Ground-state bootstrap of an anharmonic well in a magnetic field

A spinless particle of unit mass and charge moves in ℝ², with ħ = 1, in a uniform field B = 2 across the plane. H = ½(p − A)² + V, with A = ½B(−y, x) and
  V = (x² + y²) + 0.25(x² + y²)² + x.
Bound the ground energy E₀ on both sides.

Bounds, including those on V and trial energies, are rounded outwards (lower ones down, upper ones up). Widths, growth factors and percentages come from the printed numbers, and keep two significant digits.

Expanded,
  H = 0.5p_x² + 0.5p_y² − xp_y + yp_x + 0.25x⁴ + 0.5x²y² + 0.25y⁴ + 1.5x² + 1.5y² + x.
Means are averaged over the symmetry y → −y with complex conjugation. The equations of motion are
  i[H, x] = p_x + y
  i[H, y] = p_y − x
  i[H, p_x] = p_y − x³ − xy² − 3x − 1
  i[H, p_y] = −p_x − x²y − y³ − 3y
and stationarity gives
  O = y: ⟨p_y⟩ − ⟨x⟩ = 0
  O = p_x: ⟨p_y⟩ − ⟨x³⟩ − ⟨xy²⟩ − 3⟨x⟩ − 1 = 0
  O = xy: ⟨xp_y⟩ + ⟨yp_x⟩ − ⟨x²⟩ + ⟨y²⟩ = 0
  O = xp_x: ⟨p_x²⟩ + ⟨xp_y⟩ + ⟨yp_x⟩ − ⟨x⁴⟩ − ⟨x²y²⟩ − 3⟨x²⟩ − ⟨x⟩ = 0
  O = yp_y: ⟨p_y²⟩ − ⟨xp_y⟩ − ⟨yp_x⟩ − ⟨x²y²⟩ − ⟨y⁴⟩ − 3⟨y²⟩ = 0
No operator lowers the ground energy, so ⟨O†[H, O]⟩ ≥ 0:
  O = x − iy: −⟨xp_y⟩ + ⟨yp_x⟩ + ⟨x²⟩ + ⟨y²⟩ + 1 ≥ 0
  O = p_x + ip_y: −⟨p_x²⟩ − ⟨p_y²⟩ + ⟨x³p_y⟩ − ⟨x²yp_x⟩ + ⟨xy²p_y⟩ − ⟨y³p_x⟩ + 3⟨xp_y⟩ − 3⟨yp_x⟩ + ⟨p_y⟩ + 2⟨x²⟩ + 2⟨y²⟩ + 3 ≥ 0
  O = p_x − ip_y: ⟨p_x²⟩ + ⟨p_y²⟩ − ⟨x³p_y⟩ + ⟨x²yp_x⟩ − ⟨xy²p_y⟩ + ⟨y³p_x⟩ − 3⟨xp_y⟩ + 3⟨yp_x⟩ − ⟨p_y⟩ + 2⟨x²⟩ + 2⟨y²⟩ + 3 ≥ 0
  O = p_x − ix: −⟨p_x²⟩ + ⟨xp_y⟩ − ⟨yp_x⟩ − ⟨x⁴⟩ − ⟨x²y²⟩ − 1.5⟨x²⟩ + 0.5⟨y²⟩ − ⟨x⟩ + 2 ≥ 0
  O = p_y − iy: −⟨p_y²⟩ + ⟨xp_y⟩ − ⟨yp_x⟩ − ⟨x²y²⟩ − ⟨y⁴⟩ + 0.5⟨x²⟩ − 1.5⟨y²⟩ + 2 ≥ 0
Products of x and p are Weyl-ordered.

The lowest Landau level and V ≥ −0.238, which a sum of squares proves, give E₀ ≥ 0.762. With mixed moments, H equals 1.64 + v†Gv, where the positive pivots of G's Gaussian elimination show that it is a sum of squares:
  v = (p_y, ip_x, x² + y², iy, x, 1), G = [0.5, −0.259, 0, −0.951, −0.5, 0; −0.259, 0.5, −0.081, 0.5, 0.925, 0.263; 0, −0.081, 0.25, −0.002, 0, −0.155; −0.951, 0.5, −0.002, 1.81, 0.964, 0.005; −0.5, 0.925, 0, 0.964, 1.81, 0.419; 0, 0.263, −0.155, 0.005, 0.419, 0.236], pivots ≈ 0.50, 0.37, 0.23, 0.0010, 0.0038, 0.0057
So E₀ ≥ 1.64.

By themselves, squares O†O with O above weight 2 add nothing, since their leading terms can't cancel. They count in the rows that impose both ⟨O†O⟩ ≥ 0 and ⟨O†[H, O]⟩ ≥ 0. The weights are 1 for x and y and 2 for each momentum. The table has the least and greatest ⟨H⟩ that the constraints allow, for all O up to a weight, from exactly checked semidefinite duals. The width between them is relative to E₀ − min V ≈ 1.94.

constraints | free moments | lower | upper | width | seconds
squares only | 16 | 1.647 | none | — | 0.02
both, weight 2 | 12 | 1.647 | 1.792 | 0.075 | 0.04
both, weight 3 | 26 | 1.70707 | 1.7091 | 0.0010 | 0.1
both, weight 4 | 42 | 1.70718973 | 1.70718982 | 4.6×10⁻⁸ | 0.4

A trial state with 46 oscillator states a mode gives E₀ ≤ 1.70718974. With constraints left out at weight 3, each bound's distance from the opposite end of the best interval, [1.70718973, 1.70718974], grows by the factor in brackets:

restriction | lower | upper
momenta appear in no product | 1.7042 (×25) | 1.791 (×44)
no O above weight 2 mixes variables | 1.7054 (×15) | 1.7124 (×2.7)
⟨O†[H, O]⟩ ≥ 0 only to weight 2, stationarity kept | 1.647 (×500) | 1.792 (×44)
⟨O†O⟩ only to weight 2 | 1.6986 (×72) | 1.744 (×19)

With ⟨H⟩ at most the trial state's energy, the constraints bound other means, beside uncertified values.

mean of | certified at weight 3 | an optimum with squares only
L = xp_y − yp_x | [0.10748, 0.10787] | 0.10
x² + y² | [0.59874, 0.59922] | 0.62
x | [−0.32808, −0.32759] | −0.32
x² − y² | [0.10059, 0.10130] | 0.092
(x² + y²)² | [0.6788, 0.6801] | 0.49

The trial states (x + iy)ᵐ exp(−(x² + y²)/4v) have energies
  m = 0: 0.25/v + 3v + 2v² ≤ 1.875 at v = 0.25
  m = 1: 0.5/v − 1 + 6v + 6v² ≤ 2.869 at v = 0.24
At B = 0, weight 3 and a trial state put the ground energy in [1.44601, 1.44635], so the diamagnetic shift is in [0.260839, 0.261180]. Keeping the zero-field state adds B²⟨x² + y²⟩/8 ≈ 0.3281, which is 26% above the shift's upper bound. In other fields, at weight 3:

B | E₀ | ⟨xp_y − yp_x⟩
1 | [1.5144, 1.5176] | [0.0508, 0.0524]
3 | [1.9952, 1.9964] | [0.1719, 0.1728]
4 | [2.34928, 2.34985] | [0.2446, 0.2453]